Young-diagram inequalities for an SU(3) strip with two sites, two triangles and four squares per cell

For each n ∈ ℤ, the sites aₙ and bₙ have three states (colours), P swaps two sites, and

H = Σₙ [P(aₙ, bₙ) + P(bₙ, aₙ₊₂) + P(aₙ, aₙ₊₁) + P(aₙ, aₙ₊₂) + P(bₙ, bₙ₊₁)].

Bound the ground-state energy per cell, e, in exact rationals.

Bounds and percentage ranges are rounded outwards (lower ends down, upper ends up), but values after ≈ are rounded to the nearest. The gap and percentages come from the printed bounds.

Averaged over n, let x = ⟨P(aₙ, bₙ) + P(bₙ, aₙ₊₂)⟩/2, y = ⟨P(aₙ, aₙ₊₁)⟩, z = ⟨P(aₙ, aₙ₊₂)⟩ and u = ⟨P(bₙ, bₙ₊₁)⟩, so that e = 2x + y + z + u. A block here is two groups of sites, with one coupling inside each and one between them. The sum P(A) of all swaps in a group equals Σ(column − row) over the boxes of its Young diagram, which has at most three rows and is written by row lengths. The swaps across are P(A; B) = P(A ∪ B) − P(A) − P(B), and α⊗β → γ gives the diagrams of A, B and A ∪ B. A block's lowest level, averaged over its images under the lattice's symmetries, is a linear inequality on the means, and a linear program combines these.

Single bonds give x ≥ −1, y ≥ −1, z ≥ −1 and u ≥ −1, so e ≥ −2 − 1 − 1 − 1 = −5. Such blocks of three gain nothing in x, y, z and u alone.

Blocks of four sites:
- P(a₁, a₃; b₁, a₂) is least for [11]⊗[2] → [211], at −2 + 1 − 1 = −2, tied with [2]⊗[11] → [211] and [2]⊗[2] → [22], so x + y ≥ −1 (the last optimum had −2).
- P(a₁, b₁, b₃; a₃) is least for [21]⊗[1] → [211], at −2 − 0 = −2, so 2x + z ≥ −2 (was −3).
- P(b₁, b₃; b₂, a₃) is least for [11]⊗[2] → [211], at −2 + 1 − 1 = −2, tied with [2]⊗[11] → [211] and [2]⊗[2] → [22], so x + u ≥ −1 (was −2).
- P(a₁, a₄; a₂, a₃) is least for [11]⊗[2] → [211], at −2 + 1 − 1 = −2, tied with [2]⊗[11] → [211] and [2]⊗[2] → [22], so y + z ≥ −1 (was −2).
Then e = (1/3)(x + y) + (1/3)(2x + z) + (x + u) + (2/3)(y + z) ≥ −1/3 − 2/3 − 1 − 2/3 = −8/3 ≈ −2.6667. An optimal point is x = −2/3, y = −1/3, z = −2/3, u = −1/3.

Blocks of five sites:
- P(a₁, b₁, b₃, a₅; a₃) is least for [22]⊗[1] → [221], at −2 − 0 = −2, tied with [31]⊗[1] → [311], so x + z ≥ −1 (was −4/3).
Then e = (1/2)(x + y) + (1/2)(x + z) + (x + u) + (1/2)(y + z) ≥ −1/2 − 1/2 − 1 − 1/2 = −5/2 = −2.5. An optimal point is x = −1/2, y = −1/2, z = −1/2, u = −1/2.

Blocks of six sites:
- P(a₁, b₁, a₂, b₃, a₄; a₃) is least for [32]⊗[1] → [321], at 0 − 2 = −2, tied with [41]⊗[1] → [411], so 2x + 2y + z ≥ −2 (was −5/2).
- P(a₁, b₁, a₂, b₃, a₅; a₃) is least for [32]⊗[1] → [321], at 0 − 2 = −2, tied with [41]⊗[1] → [411], so 2x + y + 2z ≥ −2 (was −5/2).
- P(a₁, b₁, a₂, a₄, a₅; a₃) is least for [32]⊗[1] → [321], at 0 − 2 = −2, tied with [41]⊗[1] → [411], so x + 2y + 2z ≥ −2 (was −5/2).
Then e = (1/5)(2x + 2y + z) + (1/5)(2x + y + 2z) + (1/5)(x + 2y + 2z) + (x + u) ≥ −2/5 − 2/5 − 2/5 − 1 = −11/5 = −2.2. An optimal point is x = −2/5, y = −2/5, z = −2/5, u = −3/5.

Bring in the uncoupled p = ⟨P(bₙ, aₙ₊₁)⟩, q = ⟨P(aₙ, bₙ₊₁) + P(bₙ, aₙ₊₃)⟩/2 and r = ⟨P(bₙ, bₙ₊₂)⟩, which must cancel in the end:
- P(a₁, b₃, a₄; b₁, b₂, a₃) + 2P(b₁, b₂, a₃) is least for [111]⊗[111] → [222], at (−3 + 3 + 3) + 2×(−3) = −3, tied with four others, so 5x + y + z + 3u + 2p + 2q + r ≥ −3.
- 3P(b₁, a₂, b₃; b₂, a₃) − P(b₁, a₂, b₃) is least for [21]⊗[2] → [221], at 3(−2 − 0 − 1) − 0 = −9, tied with [3]⊗[11] → [311] and [3]⊗[2] → [32], so 9x + 3y + 6u − p − q − r ≥ −9.
- P(b₁, a₂, b₃, a₄, b₄; b₂) is least for [32]⊗[1] → [321], at 0 − 2 = −2, tied with [41]⊗[1] → [411], so 2x + 2u + r ≥ −2.
Then e = (2/9)(2x + y + 2z) + (7/27)(x + 2y + 2z) + (1/27)(5x + y + z + 3u + 2p + 2q + r) + (2/27)(9x + 3y + 6u − p − q − r) + (10/27)(x + u) + (1/27)(2x + 2u + r) ≥ −4/9 − 14/27 − 1/9 − 2/3 − 10/27 − 2/27 = −59/27 ≈ −2.1852. An optimal point is x = −10/27, y = −10/27, z = −4/9, u = −17/27, p = 7/9, q = 0, r = 0.

All two-group blocks of up to six among nine consecutive sites (ordered a₁, b₁, a₂, …), with 13 unknowns, give e ≥ −2.1850 from 9 inequalities, a separate certificate that is not printed. The uncoupled p, q and r were picked with hindsight, by trying subsets of the means in this program's certificate.

From above, take products of antisymmetrized blocks. A swap is −1 inside one, and between blocks its mean is the chance of equal colours. Periods of 1, 2, 3 and 4 cells were searched.
- Single sites, repeated every three cells: give colour 1 to a₁, b₃, colour 2 to b₁, a₂ and colour 3 to b₂, a₃. Then x = 0, y = 0, z = 0 and u = 0, so e ≤ 0.
- Pairs, repeated every three cells: antisymmetrize b₁b₂ in colours {1, 2} and a₂a₃ in colours {1, 2}; give colour 3 to a₁, b₃. Then x = (4×0 + 2×1/2)/6 = 1/6, y = (2×0 − 1)/3 = −1/3, z = (2×0 + 1/2)/3 = 1/6 and u = (−1 + 2×0)/3 = −1/3, so e ≤ −1/6 ≈ −0.1667.
- Up to three sites, repeated every four cells: antisymmetrize a₁b₁a₃ in a singlet, a₂b₂a₄ in a singlet and b₃b₄ in colours {1, 2}. Then x = (−4×1 + 4×1/3)/8 = −1/3, y = 1/3, z = (−2×1 + 2×1/3)/4 = −1/3 and u = (3×1/3 − 1)/4 = 0, so e ≤ −2/3 ≈ −0.6667.

Numerically, weighted clusters of 9 sites certify e ≥ −1.763 (2 s), and a matrix-product state of bond dimension 32 certifies e ≤ −1.441 (3 s). The gap between the rational bounds −2.1850 (from all two-group blocks) and −2/3 is 1.518, about 49% of the best upper bound's depth below the infinite-temperature energy of 5/3. By the numerical bounds, the rational lower bound's own error is 27 to 50% of that gap.

The matrix-product state has x = −0.3452, y = −0.1876, z = −0.1823, u = −0.3813, p = 0.9325, q = 0.1316 and r = 0.1946 (uncertified). Its excess over −59/27, which includes its own error, is the sum of each inequality's slack times its multiplier:

inequality | slack | multiplier | product
2x + y + 2z ≥ −2 | 0.7574 | 2/9 | 0.1683
x + 2y + 2z ≥ −2 | 0.9150 | 7/27 | 0.2372
5x + y + z + 3u + 2p + 2q + r ≥ −3 | 2.0830 | 1/27 | 0.0771
9x + 3y + 6u − p − q − r ≥ −9 | 1.7839 | 2/27 | 0.1321
x + u ≥ −1 | 0.2735 | 10/27 | 0.1013
2x + 2u + r ≥ −2 | 0.7416 | 1/27 | 0.0275

These products, from the rounded means, add up to 0.7435.

With coupling J on the u bonds, e = 2x + y + z + Ju. Keep to coupled pairs. Other blocks then matter too:
- 2P(a₁, a₃; b₁) − P(a₁, a₃) is least for [11]⊗[1] → [111], at 2(−3 + 1) − (−1) = −3, tied with [2]⊗[1] → [21], so 4x − z ≥ −3.

J | optimal x, y, z, u | e ≥
0 to 2/3 | −11/14, −1/7, −1/7, −3/14 | −13/7 − (3/14)J
2/3 to 3/2 | −2/5, −2/5, −2/5, −3/5 | −8/5 − (3/5)J
3/2 to 4 | 0, −4/5, −1/5, −1 | −1 − J